Ground-state bootstrap of a double well coupled to a harmonic mode

On the whole of ℝ², with ħ = 1, H = ½(p_x² + p_y²) + V and
  V = 0.5(x² − 2)² + 2(y − x)².
Bound the ground energy E₀ on both sides.

Bounds, including derived ones, are rounded outwards (lower ones down, upper ones up). Widths and growth factors come from the printed numbers, and keep two significant digits.

Expanded, V = 0.5x⁴ − 4xy + 2y² + 2. The ground state is invariant under (x, y) → (−x, −y). The partial derivatives of V are
  V_x = 2x³ − 4y
  V_y = −4x + 4y
Stationarity, ⟨[H, O]⟩ = 0, gives
  O = xp_x: ⟨p_x²⟩ = 2⟨x⁴⟩ − 4⟨xy⟩
  O = yp_y: ⟨p_y²⟩ = −4⟨xy⟩ + 4⟨y²⟩
  O = xp_y − yp_x: −2⟨x³y⟩ − 4⟨x²⟩ + 4⟨xy⟩ + 4⟨y²⟩ = 0
So E₀ = ⟨ε⟩, with ε = 1.5x⁴ − 8xy + 4y² + 2.

Every state has ⟨O†O⟩ ≥ 0, and the ground state also has ⟨O†[H, O]⟩ ≥ 0, as O cannot lower its energy. For O = ∂_x + W, with a polynomial W, these are ⟨P⟩ ≥ 0 and ⟨N⟩ ≥ 0, where
  P = xV_x + W² − W_x, N = ½V_xx − 2WV_x + 0.5|∇W|², and likewise in the other variables.

From below:
  O = ∂_x + 1.5x − 1.3y: P₁ = 2x⁴ + 2.25x² − 7.9xy + 1.69y² − 1.5
  O = ∂_y − 1.3x + 1.4y: P₂ = 1.69x² − 7.64xy + 5.96y² − 1.4
  ε − 0.5P₁ − 0.5P₂ = 0.5x⁴ − 1.97x² − 0.23xy + 0.175y² + 3.45
This equals 1.3 + Σ vᵀGv, where the positive pivots of G's Gaussian elimination show that it is a sum of squares:
  v = (x², 1), G = [0.5, −1.025; −1.025, 2.15], pivots ≈ 0.50, 0.049
  v = (y, x), G = [0.175, −0.115; −0.115, 0.08], pivots ≈ 0.18, 0.0044
Hence E₀ ≥ 1.3.

From above:
  O = ∂_x + 3.19x − 1.51y − 0.474x³: P₃ = 0.224676x⁶ − 1.02412x⁴ + 1.43148x³y + 11.5981x² − 13.6338xy + 2.2801y² − 3.19
  O = ∂_x + 1.89x − 0.554y + 0.079x³: N₄ = −0.316x⁶ − 7.5319155x⁴ + 2.848x³y + 3.44793x² + 15.12xy − 4.432y² + 1.939508
  O = ∂_y − 1.65x + 1.65y + 0.059x³: P₅ = 0.003481x⁶ − 0.1947x⁴ + 0.1947x³y + 2.7225x² − 9.445xy + 6.7225y² − 1.65
  O = ∂_y − 0.53x + 1.92y − 0.01x³: N₆ = −0.07955x⁴ + 0.08x³y − 4.2241x² + 19.6xy − 15.36y² + 3.98365
  −ε − 0.0082P₃ − 0.227N₄ − 0.0123P₅ − 0.314N₆ = 0.0698468405x⁶ + 0.2455161125x⁴ − 0.685748946x³y + 0.41509612x² − 1.35866934xy + 1.72772043y² − 3.644681416
This equals −3.644681416 + vᵀGv:
  v = (x³, y, x), G = [0.0698468405, −0.342874473, 0.12275805625; −0.342874473, 1.72772043, −0.67933467; 0.12275805625, −0.67933467, 0.41509612], pivots ≈ 0.070, 0.045, 0.067
Hence E₀ ≤ 3.644681416.

Give weight 1 to x and weight 2 to y and each momentum. Both conditions, for all O up to a total weight, and stationarity, for products of two such O, form a semidefinite program in the moments. Its least and greatest ⟨H⟩ bound E₀, and its duals are checked exactly. The width between the bounds is relative to the zero-point energy, E₀ − min V ≈ 2.44.

constraints | free moments | lower | upper | width | seconds
⟨V⟩ with position moments only | 4 | 0 | none | — | 0.01
weight 2, without ⟨O†[H, O]⟩ ≥ 0 | 4 | 1.44 | none | — | 0.01
weight 2 (6 operators) | 4 | 1.44 | 2.87 | 0.59 | 0.02
weight 3 (10 operators) | 8 | 2.28 | 2.87 | 0.24 | 0.03
weight 4 (20 operators) | 13 | 2.4355 | 2.499 | 0.026 | 0.06
weight 5 (30 operators) | 22 | 2.44191 | 2.464 | 0.0091 | 0.1
weight 6 (50 operators) | 29 | 2.4425536 | 2.4425566 | 1.2×10⁻⁶ | 0.7
weight 7 (70 operators) | 45 | 2.44255461 | 2.44255467 | 2.5×10⁻⁸ | 2

Trial states give E₀ ≤ 2.65 (Hartree product) and E₀ ≤ 2.44255465 (44 oscillator states a variable). The bootstrap's upper bound passes the first at weight 4.

With constraints left out at weight 6, each bound's distance from the opposite end of the best interval, [2.44255461, 2.44255465], grows by the factor in brackets:

restriction | lower | upper
no O above weight 2 mixes variables | 2.4387 (×3700) | 2.493 (×25000)
⟨O†O⟩ only without momenta | 2.4425527 (×1.9) | 2.44299 (×220)
⟨O†O⟩ only to weight 5 | 2.4425527 (×1.9) | 2.44285 (×150)
no O of weight 6 acts on x | 2.442526 (×27) | 2.456 (×6800)
no O of weight 6 acts on y | 2.44239 (×160) | 2.455 (×6300)

The same constraints bound other means. The further columns are uncertified.

mean of | certified at weight 6 | a loose optimum at weight 2, without ⟨O†[H, O]⟩ ≥ 0 | Hartree product state
x² | [1.48743, 1.48745] | 2.02 | 1.68
y² | [1.56778, 1.56780] | 2.03 | 1.77
xy | [1.35853, 1.35855] | 1.85 | 1.52
x⁴ | [3.35978, 3.35982] | 4.07 | 3.82
p_x² | [1.28543, 1.28545] | 0.74 | 1.56

O = x + 0.5y − 0.11x³ has zero mean, ⟨O[H, O]⟩ ≤ 0.3171 and ⟨O²⟩ ≥ 2.2961, so E₁ − E₀ ≤ 0.139 (diagonalization gives 0.082). The variance of x is at least 1.487, so the dipole sum rule makes its polarizability at least 4 × 1.487² ≥ 8.844. The harmonic approximation min V + ½Σω, with min V ≈ 0 and ω ≈ 1.53, 3.70, gives 2.615, which is provably too high.